Is the CCSD density matrix that of any state? SiCl₂ with Si–Cl at 3.6 Å, (8e, 7o)

The model geometry is C2v, with these bond lengths in Å: each Si–Cl 2.09. Angle: Cl1–Si–Cl2 101°. From there Si–Cl1 and Si–Cl2 are set to 3.6 Å, the pieces moving rigidly. H is the Coulomb Hamiltonian of 8 electrons in the 7 natural orbitals of a ¹A₁ CASSCF/cc-pVDZ solution, with 20 inner orbitals (10 a₁, 1 a₂, 2 b₁, 7 b₂) kept full. This finite model is defined by its integrals in double precision, and its lower bounds say nothing about the continuum.

Orbitals (C2v labels; main atomic weights):
1 (a₂): nonbonding π; Cl 3p 100%
2 (b₁): π(Si–Cl); Cl 3p 97%
3 (b₂): σ(Si–Cl); Cl 3p 69%, Si 3p 31%
4 (a₁): σ(Si–Cl); Cl 3p 67%, Si 3p 33%
5 (a₁): σ*(Si–Cl); Si 3p 66%, Cl 3p 32%
6 (b₂): σ*(Si–Cl); Si 3p 67%, Cl 3p 31%
7 (b₁): Si 3pπ

The determinant Φ with occupations |2222000⟩ lies at −1207.6838 hartree. E is H's lowest singlet eigenvalue, in millihartree (mEh) from there, and −E will be called the correlation energy. Which positivity conditions do the CCSD moments break, and does that take the CCSD energy below E?

Energy bounds are rounded outwards (lower ones down, upper ones up), and the Hartree–Fock, MP2, CCSD and CCSD(T) energies towards E. The bounds' gaps, and the percentages that follow, come from the printed numbers.

⟨H⟩ is linear in the one- and two-electron density matrices (the moments), so its minimum under conditions that every state obeys is a lower bound, here certified in interval arithmetic. The minimizing moments are called the optimum. With annihilators a, occupations n = a†a and their total N, ⟨B†B⟩ ≥ 0 for any linear combination B of monomials aa (D), a†a† (Q) or a†a (G). For aaa (T1) or a†aa (T2), the three-electron terms cancel in ⟨B†B + BB†⟩ ≥ 0. The moments are spin-invariant, and obey the sum rules ⟨X(N − 8)⟩ = ⟨XS_z⟩ = 0 for X = 1 or a†a.

Full CI (136 ¹A₁ functions) gives a state Ψ with the leading weights |2222000⟩ 0.622, |2211110⟩ 0.118, |2220200⟩ 0.065, |2202020⟩ 0.051, |2200220⟩ 0.018, |1212101⟩ 0.013. Ψ proves E ≤ −130.271 and is numerically exact, so a lower bound's gap to that is its own slack. MP2, CCSD (iterated from the CISD amplitudes) and CCSD(T) are floating-point values for the same H, on the restricted Hartree–Fock solution that Φ relaxes to. Its HOMO–LUMO gap is 0.24 hartree. In mEh from Φ, it lies at −5.321, MP2 at −75.903, CCSD at −127.124 and CCSD(T) at −129.544.

The CCSD moments are symmetrized matrix elements between its left (Λ) and right states. They obey the sum rules and give its energy, but since the two states differ, squares need not be positive. Like the optima, they are uncertified. In this selection, n with no arrow counts both spins, and S is an orbital's spin.
rounded mean of | Ψ | CCSD | DQG+T1+T2 | DQG
n₁ | 1.953 | 2.000 | 1.949 | 1.936
n₂ | 1.948 | 1.985 | 1.944 | 1.934
n₃ | 1.647 | 1.582 | 1.647 | 1.649
n₄ | 1.617 | 1.536 | 1.617 | 1.615
n₅ | 0.382 | 0.463 | 0.384 | 0.403
n₆ | 0.353 | 0.419 | 0.354 | 0.364
n₇ | 0.099 | 0.014 | 0.106 | 0.099
a†₅↑a†₅↓a₄↓a₄↑ | −0.236 | −0.314 | −0.237 | −0.254
a†₆↑a†₆↓a₃↓a₃↑ | −0.218 | −0.294 | −0.220 | −0.237
a†₆↑a†₆↓a₄↓a₄↑ | −0.100 | −0.060 | −0.094 | −0.075
S₃·S₄ | −0.094 | −0.130 | −0.094 | −0.099
S₅·S₆ | −0.094 | −0.130 | −0.094 | −0.101

An eigenvalue is the least value of a condition's mean square over B with coefficients of norm 1. For the CCSD moments:
condition | eigenvalue | its operator B
D | −0.037 | 0.66 a₅↓a₅↑ − 0.66 a₆↓a₆↑ + 0.26 a₄↓a₄↑ − 0.24 a₃↓a₃↑ + …
Q | −0.037 | 0.67 a†₃↑a†₃↓ − 0.66 a†₄↑a†₄↓ − 0.26 a†₅↑a†₅↓ + 0.24 a†₆↑a†₆↓ + …
G | −0.038 | 0.47 a†₃↑a₅↑ + 0.47 a†₃↓a₅↓ + 0.47 a†₄↑a₆↑ + 0.47 a†₄↓a₆↓ − 0.17 a†₆↑a₄↑ + …
T1 | −0.041 | 0.66 a₇↑a₃↓a₃↑ − 0.65 a₇↑a₄↓a₄↑ − 0.25 a₇↑a₅↓a₅↑ + 0.23 a₇↑a₆↓a₆↑ + 0.10 a₄↓a₄↑a₂↑ + …
T2 | −0.046 | 0.43 a†₄↓a₅↓a₅↑ − 0.41 n₅↓a₄↑ − 0.36 n₅↑a₄↑ + 0.28 n₄↓a₄↑ + 0.28 a†₆↓a₅↓a₃↑ + …

CCSD violates D, for example on orbitals 4 [σ(Si–Cl)] and 5 [σ*(Si–Cl)]. Take B₁ = a₄↓a₄↑ and B₂ = a₅↓a₅↑.
rounded mean of | Ψ | CCSD
B₁†B₁ = n₄↑n₄↓ | 0.726 | 0.663
B₂†B₂ = n₅↑n₅↓ | 0.108 | 0.127
B₁†B₂ = a†₄↑a†₄↓a₅↓a₅↑ | −0.236 | −0.314
In the last column the cross term's size exceeds the Cauchy–Schwarz limit √(0.663×0.127) = 0.290. For B = B₁ + 2B₂, ⟨B†B⟩ = 0.663 + 4×0.127 − 4×0.314 = −0.085, against 0.214 in Ψ.

CCSD violates Q, for example on orbitals 4 [σ(Si–Cl)] and 5 [σ*(Si–Cl)]. Take B₁ = a†₅↑a†₅↓ and B₂ = a†₄↑a†₄↓.
rounded mean of | Ψ | CCSD
B₁†B₁ = (1−n₅↑)(1−n₅↓) = 1 − n₅↑ − n₅↓ + n₅↑n₅↓ | 0.726 | 0.663
B₂†B₂ = (1−n₄↑)(1−n₄↓) = 1 − n₄↑ − n₄↓ + n₄↑n₄↓ | 0.109 | 0.127
B₁†B₂ = a₅↓a₅↑a†₄↑a†₄↓ = a†₄↑a†₄↓a₅↓a₅↑ | −0.236 | −0.314
In the last column the cross term's size exceeds the Cauchy–Schwarz limit √(0.663×0.127) = 0.290. For B = B₁ + 2B₂, ⟨B†B⟩ = 0.663 + 4×0.127 − 4×0.314 = −0.085, against 0.218 in Ψ.

CCSD violates G, for example on orbitals 3, 4 [σ(Si–Cl)] and 5, 6 [σ*(Si–Cl)]. Take B₁ = a†₆↓a₄↓ and B₂ = a†₃↑a₅↑.
rounded mean of | Ψ | CCSD
B₁†B₁ = n₄↓(1−n₆↓) = n₄↓ − n₄↓n₆↓ | 0.718 | 0.629
B₂†B₂ = (1−n₃↑)n₅↑ = n₅↑ − n₃↑n₅↑ | 0.086 | 0.071
B₁†B₂ = a†₄↓a₆↓a†₃↑a₅↑ = a†₃↑a†₄↓a₆↓a₅↑ | 0.174 | 0.219
In the last column the cross term's size exceeds the Cauchy–Schwarz limit √(0.629×0.071) = 0.211. For B = B₁ − 3B₂, ⟨B†B⟩ = 0.629 + 9×0.071 − 6×0.219 = −0.046, against 0.448 in Ψ.

CCSD violates T1, for example on orbitals 1 [nonbonding π], 4 [σ(Si–Cl)] and 5 [σ*(Si–Cl)]. Take B₁ = a₄↓a₄↑a₁↑ and B₂ = a₅↓a₅↑a₁↑ (braces are anticommutators).
rounded mean of | Ψ | CCSD
{B₁†, B₁} = n₁↑n₄↑n₄↓ + (1−n₁↑)(1−n₄↑)(1−n₄↓) = 1 − n₁↑ − n₄↑ − n₄↓ + n₁↑n₄↑ + n₁↑n₄↓ + n₄↑n₄↓ | 0.720 | 0.663
{B₂†, B₂} = n₁↑n₅↑n₅↓ + (1−n₁↑)(1−n₅↑)(1−n₅↓) | 0.114 | 0.126
{B₁†, B₂} = [n₁↑ + (1−n₁↑)]a†₄↑a†₄↓a₅↓a₅↑ = a†₄↑a†₄↓a₅↓a₅↑ | −0.236 | −0.314
In the last column the cross term's size exceeds the Cauchy–Schwarz limit √(0.663×0.126) = 0.289. For B = B₁ + 2B₂, ⟨B†B + BB†⟩ = 0.663 + 4×0.126 − 4×0.314 = −0.089, against 0.232 in Ψ.

CCSD violates T2, for example on orbitals 1 [nonbonding π], 4 [σ(Si–Cl)] and 5 [σ*(Si–Cl)]. Take B₁ = a†₁↓a₅↓a₅↑ and B₂ = a†₁↓a₄↓a₄↑.
rounded mean of | Ψ | CCSD
{B₁†, B₁} = (1−n₁↓)n₅↑n₅↓ + n₁↓(1−n₅↑)(1−n₅↓) = n₁↓ − n₁↓n₅↑ − n₁↓n₅↓ + n₅↑n₅↓ | 0.721 | 0.663
{B₂†, B₂} = (1−n₁↓)n₄↑n₄↓ + n₁↓(1−n₄↑)(1−n₄↓) | 0.115 | 0.127
{B₁†, B₂} = [(1−n₁↓) + n₁↓]a†₅↑a†₅↓a₄↓a₄↑ = a†₅↑a†₅↓a₄↓a₄↑ | −0.236 | −0.314
In the last column the cross term's size exceeds the Cauchy–Schwarz limit √(0.663×0.127) = 0.290. For B = B₁ + 2B₂, ⟨B†B + BB†⟩ = 0.663 + 4×0.127 − 4×0.314 = −0.085, against 0.237 in Ψ.

The lower bounds L are:
conditions | L | gap over −E | seconds
DQ | −483.130 | 271% | 0.09
DQG | −134.485 | 3.2% | 0.1
DQG+T1 | −133.044 | 2.1% | 0.3
DQG+T1+T2 | −130.884 | 0.47% | 1.2
Each comes with an identity ⟨H⟩ − L = a sum of squares, which holds for any moments that obey the sum rules. Split by condition, the certificates found give, in mEh:
certificate | moments | D | Q | G | T1 | T2 | rounding | ⟨H⟩ − L
DQ | Ψ | 41.712 | 311.146 | – | – | – | 0.001 | 352.859
DQ | CCSD | 42.627 | 313.379 | – | – | – | 0.000 | 356.006
DQG | Ψ | 1.032 | 0.296 | 2.885 | – | – | 0.001 | 4.214
DQG | CCSD | −0.831 | 0.694 | 7.499 | – | – | −0.001 | 7.361
DQG+T1 | Ψ | 0.035 | 0.224 | 1.760 | 0.753 | – | 0.001 | 2.773
DQG+T1 | CCSD | −0.031 | −0.012 | 2.190 | 3.774 | – | −0.001 | 5.920
DQG+T1+T2 | Ψ | 0.007 | 0.031 | 0.085 | 0.004 | 0.485 | 0.001 | 0.613
DQG+T1+T2 | CCSD | −0.056 | 0.215 | 0.244 | 0.204 | 3.153 | 0.000 | 3.760

CCSD is at least 3.147 mEh above E (about 2.4% of −E), although no state has its moments. CCSD(T) is at least 0.727 mEh above E (about 0.56% of −E). MP2 is at least 54.368 mEh above E (about 42% of −E).